Closed-form bounds for a C₂₀H₁₄ hydrocarbon with three hexagons and one octagon in the Hubbard model

The molecule is C₂₀H₁₄, with the SMILES C1=CC=Cc2c(c3ccccc3c3ccccc23)C=C1. Its 20 carbons, numbered in that order, have one π orbital each, and the 23 bonds are 1–2–…–18, 19–20, 1–20, 5–18, 6–19, 7–12 and 13–18. The Hamiltonian is H = −t Σ hᵢⱼ + U Σ nᵢ↑nᵢ↓, where hᵢⱼ = Σσ (c†ᵢσ cⱼσ + h.c.) hops along a bond. Here t = 1 and U = 8, so energies are in units of t.

We bracket E₀, the lowest energy of this finite lattice model with 20 π electrons, from the bond graph and its spectrum. Working figures are rounded, while bounds come from interval arithmetic.

Bounds are rounded outwards (lower ones down, upper ones up), and working figures to the nearest. Gaps and percentages come from the printed bounds, and a percentage after “at least” is rounded down.

The graph is bipartite, with the 10 atoms 1, 3, 5, 7, 9, 11, 13, 15, 17 and 19 on one sublattice and 10 on the other, so by Lieb's theorem the ground state has spin 0. Its adjacency matrix A has no zero eigenvalues, and the eigenvalues are ±x, where y = x² solves y¹⁰ − 23y⁹ + 221y⁸ − … + 1 = 0. So x = 2.52453, 1.97531, 1.97478, 1.57309, 1.46875, 1.31132, 1.07678, 0.85291, 0.76458 and 0.04773. Dropping the repulsion gives E₀ ≥ −2Σx ≥ −27.140.

At half filling the repulsion equals 4Σ(nᵢ − 1)². Give each atom all of its repulsion and half of each hop. Its d neighbours act as one orbital with hopping √d/2, so that star's lowest energy is 2 − √(4 + d). With 14 of degree 2 and six of degree 3, E₀ ≥ −14×0.4495 − 6×0.6458 = −10.1678.

Langer and Mattis's bound splits H − 40 by spin, into two copies of Tσ + 2Σsᵢ(nᵢσ − ½), where Tσ is one spin's hopping and sᵢ = 2nᵢ,−σ − 1 = ±1 is conserved. With s the diagonal matrix of those signs, each is at least −½tr√(A² + 4 − 2(As + sA)). Changing sign on one sublattice reverses only the last term, so by concavity it can be dropped:
E₀ ≥ 40 − tr√(A² + 4) ≈ 40 − 2(3.2208 + 2.8110 + 2.8107 + 2.5445 + 2.4814 + 2.3916 + 2.2714 + 2.1743 + 2.1412 + 2.0006) = −9.6950, and the certified bound is E₀ ≥ −9.695.

Counting closed walks avoids the eigenvalues. From tr A² = 46, Jensen's inequality gives E₀ ≥ 40 − 20√(23/10 + 4) ≥ −10.200. The graph has 23 bonds, 32 two-bond paths, 47 three-bond paths, six three-armed stars and three 6-cycles, so tr A⁴ = 2×23 + 4×32 = 174 and tr A⁶ = 2×23 + 12×32 + 6×47 + 12×6 + 12×3 = 820. The Gauss rule with these moments of y = x² has nodes at the roots of 341y² − 2099y + 1861, 1.074 and 5.081, with weights 13.881 and 6.119. It can only overestimate √(y + 4), whose fourth derivative is negative, so E₀ ≥ −9.708, which recovers 97% of the 0.505 that Jensen lost.

For upper bounds, let the two spins fill the negative levels of −A with opposite staggered potentials ±Δ. At Δ = 3.7, with ω = √(x² + Δ²), each eigenvalue ±x contributes −x²/ω to the hopping energy and Δ/ω to the total staggered moment.

x | eigenvalues | ω | x²/ω | Δ/ω
2.52453 | 2 | 4.4792 | 1.4229 | 0.8260
1.97531 | 2 | 4.1943 | 0.9303 | 0.8821
1.97478 | 2 | 4.1940 | 0.9298 | 0.8822
1.57309 | 2 | 4.0205 | 0.6155 | 0.9203
1.46875 | 2 | 3.9809 | 0.5419 | 0.9294
1.31132 | 2 | 3.9255 | 0.4380 | 0.9426
1.07678 | 2 | 3.8535 | 0.3009 | 0.9602
0.85291 | 2 | 3.7970 | 0.1916 | 0.9745
0.76458 | 2 | 3.7782 | 0.1547 | 0.9793
0.04773 | 2 | 3.7003 | 0.0006 | 0.9999

The hopping energy is −11.0524, and the moment per atom is m = 0.92965. Each atom's double occupancy is (1 − mᵢ²)/4, and uneven moments only lower the total, so this spin-density wave's repulsion is at most 40(1 − m²) ≈ 5.4300, and E₀ ≤ −5.622. A self-consistent unrestricted determinant reaches −5.628, with |n↑ − n↓| = 0.94 (1, 2, 3, 4, 8, 9, 10, 11, 14, 15, 16, 17, 19, 20) and 0.91 (5, 6, 7, 12, 13, 18) on the atoms in brackets.

A product of singlets puts the six-electron ground state on the hexagons {7, 8, 9, 10, 11, 12} and {13, 14, 15, 16, 17, 18} (at most −2.0481 each) and the two-electron one on 1–20, 2–3, 4–5 and 6–19 (4 − √20 = −0.4721 each). The other seven bonds average to zero, so E₀ ≤ −5.984.

With the product of singlets, −9.695 ≤ E₀ ≤ −5.984, a gap of 62% of that state's binding energy from separate atoms. A matrix-product state of bond dimension 200 reaches −7.292, so at least 35% of that gap is on the upper side. The ground state is also a trial state at any other U′, with energy E₀ + (U′ − 8)D, where D = Σ⟨nᵢ↑nᵢ↓⟩. Langer and Mattis's bound is −14.954 at U′ = 4 and −4.775 at U′ = 18.5, so (−4.775 + 7.292)/10.5 ≤ D ≤ (−7.292 + 14.954)/4. The mean double occupancy D/20 therefore lies between 0.011 and 0.096.